The best order of 9 unequal line charges on a ring

9 classical particles move on a circle of radius 1: 2 of kind A (charge q = 1), 2 of kind B (charge q = 2), 3 of kind C (charge q = 3) and 2 of kind D (charge q = 4). A pair at chord distance r adds −qq′ ln r. Find the order in the ground state, and enclose its energy E₀.

Bounds, including the cost of other orders, are rounded outwards (lower ones down, upper ones up), and the closest rival's energy down and its slack up. Percentages come from the printed bounds.

Clusters first. Each pair is best off diametrically opposite, which gives AA 1 × (−0.6931), AB 4 × (−1.3863), AC 6 × (−2.0794), AD 4 × (−2.7726), BB 1 × (−2.7726), BC 6 × (−4.1589), BD 4 × (−5.5452), CC 3 × (−6.2383), CD 6 × (−8.3178), DD 1 × (−11.0904). So E₀ ≥ −159.43. The sum of a triple's three such pair energies has the minimum (certified as below) AAB −2.807 (×2), AAC −4.038 (×3), AAD −5.306 (×2), ABB −4.499 (×2), ABC −6.301 (×12), ABD −8.163 (×8), ACC −8.697 (×6), ACD −11.170 (×12), ADD −14.266 (×2), BBC −8.859 (×3), BBD −11.229 (×2), BCC −11.631 (×6), BCD −14.535 (×12), BDD −17.995 (×2), CCC −14.831 (×1), CCD −18.201 (×6), CDD −22.065 (×3). Each pair lies in 7 triples, and dividing the total by 7 gives E₀ ≥ −130.36. The 126 clusters of 4, divided by 21, give −111.71. The 126 clusters of 5, divided by 35, give −98.43.

In a fixed cyclic order a pair's angle θ stays between 0 and 2π, and with r = 2 sin(θ/2) its energy has a second derivative of at least (1/4)qq′. Under shifts δ with Σqδ = 0, the pairs' Taylor terms ½ × (1/4)qq′(δ − δ′)² add up to (23/8)Σqδ², as Σq = 23. So trial angles with net torques G (per radian) bound their whole order by E ≥ E_trial − Σ (2/23)G²/q. Take ACCADBCBD at 0, 32.57, 79.14, 111.7, 149.83, 195.87, 235.85, 275.83, 321.87 degrees. For each later particle, a row gives the distance, the pair energy and the torque on that particle, each calculated from the angles.
A₁ | 0.5608, 1.735007825, 5.13459 | 1.274, −0.72658104, 1.81512 | 1.6551, −0.503886527, 0.33916 | 1.9311, −2.632321032, 0.53908 | 1.9809, −1.367052734, −0.13938 | 1.7671, −1.70805797, −0.79505 | 1.3405, −0.586032681, −1.1073 | 0.6533, 1.702990439, −5.78709
C₂ | 0.7906, 2.114553398, 10.45642 | 1.2739, −0.726264213, 1.81545 | 1.7076, −6.421396517, 3.6581 | 1.9788, −4.094940193, 0.44033 | 1.9589, −6.051306606, −0.92699 | 1.7029, −3.194013409, −1.84778 | 1.1571, −1.751409413, −8.45844
C₃ | 0.5607, 1.735904125, 5.13625 | 1.157, −1.749932999, 8.46001 | 1.7028, −3.193690879, 1.84814 | 1.9588, −6.05114478, 0.9274 | 1.9788, −4.095017021, −0.44006 | 1.7077, −6.422034914, −3.65739
A₄ | 0.6533, 1.702990439, 5.78709 | 1.3405, −0.586032681, 1.1073 | 1.7671, −1.70805797, 0.79505 | 1.9809, −1.367052734, 0.13938 | 1.9311, −2.632321032, −0.53908
D₅ | 0.7821, 1.966131817, 9.41427 | 1.3643, −3.727275429, 6.43196 | 1.782, −4.621949211, 2.0381 | 1.9952, −11.051721711, 0.55661
B₆ | 0.6837, 2.28130872, 8.24691 | 1.285, −1.003160447, 2.3852 | 1.782, −4.621949211, 2.0381
C₇ | 0.6837, 2.28130872, 8.24691 | 1.3643, −3.727275429, 6.43196
B₈ | 0.7821, 1.966131817, 9.41427
particle | G | slack
A₁ | 0.00087 | 6.6×10⁻⁸
C₂ | −0.0025 | 1.8×10⁻⁷
C₃ | −0.00281 | 2.3×10⁻⁷
A₄ | 0.00112 | 1.1×10⁻⁷
D₅ | 0.00334 | 2.4×10⁻⁷
B₆ | 0.00045 | 8.8×10⁻⁹
C₇ | 0.00041 | 4.9×10⁻⁹
B₈ | 0.00018 | 1.4×10⁻⁹
D₉ | −0.00106 | 2.4×10⁻⁸
The rows' pair energies sum to −4.08593372 − 20.124776953 − 19.775916468 − 4.590473978 − 17.434814534 − 3.343800938 − 1.445966709 + 1.966131817. The minimum for ACCADBCBD is therefore in [−68.83555235, −68.83555148].

trial for ACCADBCBD | lower | upper | gap/(Σ_pairs qq′)
equal spacing | −70.7 | −67.9 | 1.2%
equilibrium rounded to 5° | −69.03 | −68.74 | 0.13%
equilibrium rounded to 1° | −68.8414 | −68.8337 | 0.0033%
equilibrium rounded to 0.1° | −68.83573 | −68.83548 | 0.00011%
Here Σ_pairs qq′ = 230. Measured from the final upper bound, the cluster bounds leave 39%, 27%, 19% and 13%.

The closest rival, ACBDACCBD, taken at 0, 32.46, 72.41, 118.45, 156.58, 189.15, 235.75, 275.84, 321.9, has the torques −0.0008, 0.0001, 0.0002, 0.0006, 0.0012, −0.0029, −0.0029, 0.0024, 0.002, so it can't go below its energy less its slack, −68.8354531 − 0.0000011 = −68.8354542. Certifying all 432 orders (up to rotation and reflection) at their equilibria, in interval arithmetic, took 0.8 s. The table has the lowest 14 and the highest two.
rank | order | spacings, each to the nearest degree | E, at least
1 | ACCADBCBD | 33, 47, 33, 38, 46, 40, 40, 46, 38 | −68.83555183
2 | ACBDACCBD | 32, 40, 46, 38, 33, 47, 40, 46, 38 | −68.8354535
3 | ACBDBCCAD | 32, 40, 46, 46, 40, 47, 33, 38, 38 | −68.835280
4 | ACADBCCBD | 32, 32, 38, 46, 40, 47, 40, 46, 38 | −68.835241
5 | ACCBCBDAD | 33, 46, 40, 40, 40, 46, 39, 39, 38 | −68.83294
6 | ACBCCBDAD | 32, 40, 40, 47, 40, 46, 39, 39, 38 | −68.83291
7 | ACBCCADBD | 32, 40, 40, 46, 33, 38, 46, 46, 38 | −68.82927
8 | ACCCADBBD | 33, 47, 47, 33, 38, 46, 34, 46, 38 | −68.82688
9 | ACBDADBCC | 32, 40, 46, 39, 39, 46, 40, 46, 32 | −68.8244
10 | ACCCBBDAD | 33, 47, 47, 40, 33, 46, 39, 39, 38 | −68.8227
11 | ABDACCCBD | 26, 46, 38, 33, 47, 47, 40, 46, 38 | −68.8213
12 | ACBCDACBD | 32, 40, 40, 53, 38, 33, 40, 46, 38 | −68.8211
13 | ABDBCCCAD | 26, 46, 46, 40, 47, 47, 33, 38, 38 | −68.8211
14 | ACADBCBCD | 32, 32, 38, 46, 40, 40, 40, 53, 38 | −68.8209
431 | AABBCDDCC | 18, 24, 32, 39, 54, 61, 54, 47, 31 | −68.627
432 | AABCCDDCB | 18, 25, 39, 47, 54, 61, 53, 39, 25 | −68.611
The first equilibrium's energy is at most −68.83555182. So −68.83555183 ≤ E₀ ≤ −68.83555182, and the ground state is ACCADBCBD. Any inequivalent order costs at least 9.8×10⁻⁵ more, about 4.3×10⁻⁵% of Σ_pairs qq′.